Error bounds on the quadrupole moment Θ_xx of boron trifluoride

Boron trifluoride, BF₃, is trigonal planar, in the yz plane with one bond along z. It has B–F = 1.31 Å. Ĥ is the Coulomb Hamiltonian of 24 electrons (8 more are frozen) in 14 orbitals: 3a₁′² 2e′⁴ 4a₁′² 3e′⁴ 1a₂″² 4e′⁴ 1e″⁴ 1a₂′² of Hartree–Fock (RHF) in cc-pVDZ, and the lowest 2 of the 4 virtual combinations closest to the STO-3G space. Its rounded integrals define a finite-basis problem, not the continuum one. Energies are in mEh, with totals counted from E(RHF) = −323.201 Eh. The Fock levels are 3a₁′ −1690 (82% on F), 2e′ −1647 (85% on F), 4a₁′ −858 (85% on F), 3e′ −812 (84% on F), 1a₂″ −761 (79% on F), 4e′ −696 (100% on F), 1e″ −682 (100% on F), 1a₂′ −657 (100% on F), 2a₂″ 258 (80% on B) and 5a₁′ 492 (68% on B). Percentages are uncertified weights of orbitals on sets of like atoms and, below, of vectors in excitations i → a of the RHF determinant (only the largest are listed).

ψ is the lowest of 861 ¹A₁ states (in C₂v), and A is the quadrupole moment Θ_xx, ½Σq(3x² − r²) over all charges q, about the centre of nuclear charge (in ea₀²). Operators are projected on these states. Enclose ⟨A⟩ in ψ from the means E, a and standard deviations σ, Δ of Ĥ, A in trial states φ: the normalized Møller–Plesset wavefunctions through a given order. A sharp floor under the second level may be used. Bounds are rounded outwards. Widths are taken from the printed bounds; other table entries, intermediate steps and diagnostics use unrounded values.

As an exception, ratios quoted in the text come from the printed numbers. Bounds on sin θ and the margin after ± are rounded up, and the worst-case cos θ down.

The one-electron matrix of A has the rounded eigenvalues −1.48, −0.44, 1.5 (×2), 1.95, 2.34 (×2), 2.62, 3.16 (×2), 3.41, 4.53 (×2), 4.63, and the nuclei and frozen electrons add −64.35. Filling the unrounded ones from either end with 12 pairs gives A₋ = −15.2 ≤ A ≤ A₊ = 7. Shell by shell, RHF gives −64.349 (nuclei and frozen electrons) + 2×2.428 (3a₁′) + 4×2.640 (2e′) + 2×3.258 (4a₁′) + 4×3.189 (3e′) + 2×1.702 (1a₂″) + 4×3.354 (4e′) + 4×2.337 (1e″) + 2×3.413 (1a₂′) ≈ 3.33. The determinant's Δ² = 2×1.71² (1a₂″ → 2a₂″) + 2×1.42² (4a₁′ → 5a₁′) + 2×0.312² (3a₁′ → 5a₁′) ≈ 3.17², and its σ² = 227² is 12% 4a₁′ 1a₂″ → 2a₂″ 5a₁′, 11% 3e′ 1e″ → 2a₂″ 5a₁′ and 9.3% 4e′ 1e″ → 2a₂″ 5a₁′. The second ¹A₁ level (91% 1e″ → 2a₂″), rounded down, is β = 558. A verified Cholesky factorization of Ĥ − β plus a rank-one term proves that only ψ lies below it (this step needs the whole matrix, and is not timed below).

Write ψ = φ cos θ + χ sin θ, with χ ⊥ φ. Any admixture of levels above β adds to the spread of φ's energy, so (Temple, Eckart) tan θ ≤ σ/(β − E), which for order 1 is 65.64/(558 + 21.2): at worst, sin θ = 0.113 and cos θ = 0.9935. If B ⪰ 0 has mean b in φ, Cauchy–Schwarz gives ⟨B⟩ ≥ ⟨ψ|B|φ⟩²/b ≥ (b cos θ − Δ sin θ)²/b for a positive bracket (Weinhold). Here a = 3.30 and Δ = 3.018. For B = A + 15.2 the bracket is 18.50×0.9935 − 3.018×0.113 = 18.04, so ⟨A⟩ ≥ −15.2 + 18.04²/18.50 ≈ 2.3. For B = 7 − A the bracket is 3.70×0.9935 − 3.018×0.113 = 3.33, so ⟨A⟩ ≤ 7 − 3.33²/3.70 ≈ 4.0. Without Δ, the bound a ± (A₊ − A₋) sin θ = 3.30 ± 2.50 is 2.9 times as wide.

The same steps for each trial state, with the milliseconds taken to find it, give:
φ | dimension | ms | E | σ | a | Δ | sin θ ≤ | lower | upper
RHF | 1 | <0.1 | 0.0 | 227 | 3.33 | 3.17 | 0.377 | −1.5 | 5.7
order 1 | 94 | 1 | −21.2 | 65.6 | 3.30 | 3.02 | 0.113 | 2.3 | 4.0
order 2 | 861 | 3 | −23.0 | 25.1 | 3.16 | 3.04 | 0.0432 | 2.86 | 3.43
order 3 | 861 | 4 | −23.3 | 10.4 | 3.12 | 3.04 | 0.0179 | 3.00 | 3.24
order 4 | 861 | 5 | −23.3 | 4.50 | 3.104 | 3.05 | 0.00775 | 3.056 | 3.152
order 6 | 861 | 8 | −23.3 | 0.885 | 3.097 | 3.05 | 0.00153 | 3.087 | 3.106
order 8 | 861 | 10 | −23.3 | 0.183 | 3.0954 | 3.05 | 0.000316 | 3.0934 | 3.0974

The RHF value, 3.33419, is first excluded by order 3, and order 8 proves that correlation in this space lowers ⟨A⟩ by 0.2367 to 0.2408 ea₀². ⟨A⟩ is positive, as order 1 is the first to prove. The width at order 8 is 1.7% of 0.239, the distance from RHF's 3.334 to the uncertified true 3.095.

Diagonalization (uncertified) gives E₀ = −23.32 and ⟨A⟩ = 3.09523, and locates the slack. For some of the trial states, the table compares the bound on sin θ that an exact E₀ would allow with the true value, and then shows what the error χ is made of and how much it changes ⟨A⟩:
φ | E − E₀ | Eckart's √((E − E₀)/(β − E₀)) | true sin θ | χ | unsigned cosine of χ and (A − a)φ | linear term, sin 2θ ⟨χ, Aφ⟩ | ⟨A⟩ − a
order 1 | 2.1 | 0.061 | 0.042 | 66% singles | 0.79 | −0.20 | −0.20
order 2 | 0.30 | 0.023 | 0.015 | 48% doubles | 0.67 | −0.063 | −0.063
order 3 | 0.048 | 0.0092 | 0.0064 | 59% singles | 0.74 | −0.029 | −0.029
order 4 | 0.0082 | 0.0038 | 0.0025 | 47% doubles | 0.61 | −0.0092 | −0.0092
order 6 | 0.00026 | 0.00067 | 0.00040 | 49% doubles | 0.54 | −0.0013 | −0.0013

At order 2, the bound on sin θ is 2.9 times the truth: it allows for an error only 581 above E₀, while the root-mean-square excitation is 1640.

With order 8's sin θ ≤ 0.000316, other observables are bounded too:
observable | range | RHF | a | Δ | lower | upper
occupation of 2a₂″, the number of electrons in that orbital | [0, 2] | 0 | 0.01299 | 0.137 | 0.01290 | 0.01308
B–F midpoint density, the density of all electrons halfway between those nuclei, averaged over the 3 such bonds (in a₀⁻³) | [0.099, 0.33] | 0.329 | 0.328501 | 0.00859 | 0.328495 | 0.328507

Varying B–F, with new orbitals, order 8 gives:
B–F | β − E | σ | sin θ ≤ | range | a | Δ | lower | upper
1.10 Å | 780 | 0.0309 | 3.96×10⁻⁵ | [−13.1, 5.4] | 2.27864 | 2.44 | 2.27844 | 2.27884
1.31 Å | 581 | 0.183 | 0.000316 | [−15.2, 7] | 3.0954 | 3.05 | 3.0934 | 3.0974
1.50 Å | 456 | 2.80 | 0.00614 | [−17.6, 8.8] | 4.053 | 3.65 | 4.007 | 4.098
1.80 Å | 304 | 52.3 | 0.170 | [−21.6, 12.3] | 5.4 | 4.70 | 3.0 | 7.1
2.10 Å | 159 | 198 | 0.780 | [−25.9, 17] | 5.7 | 5.78 | −18.6 | 16.5

So ⟨A⟩ rises at each step up to 1.50 Å.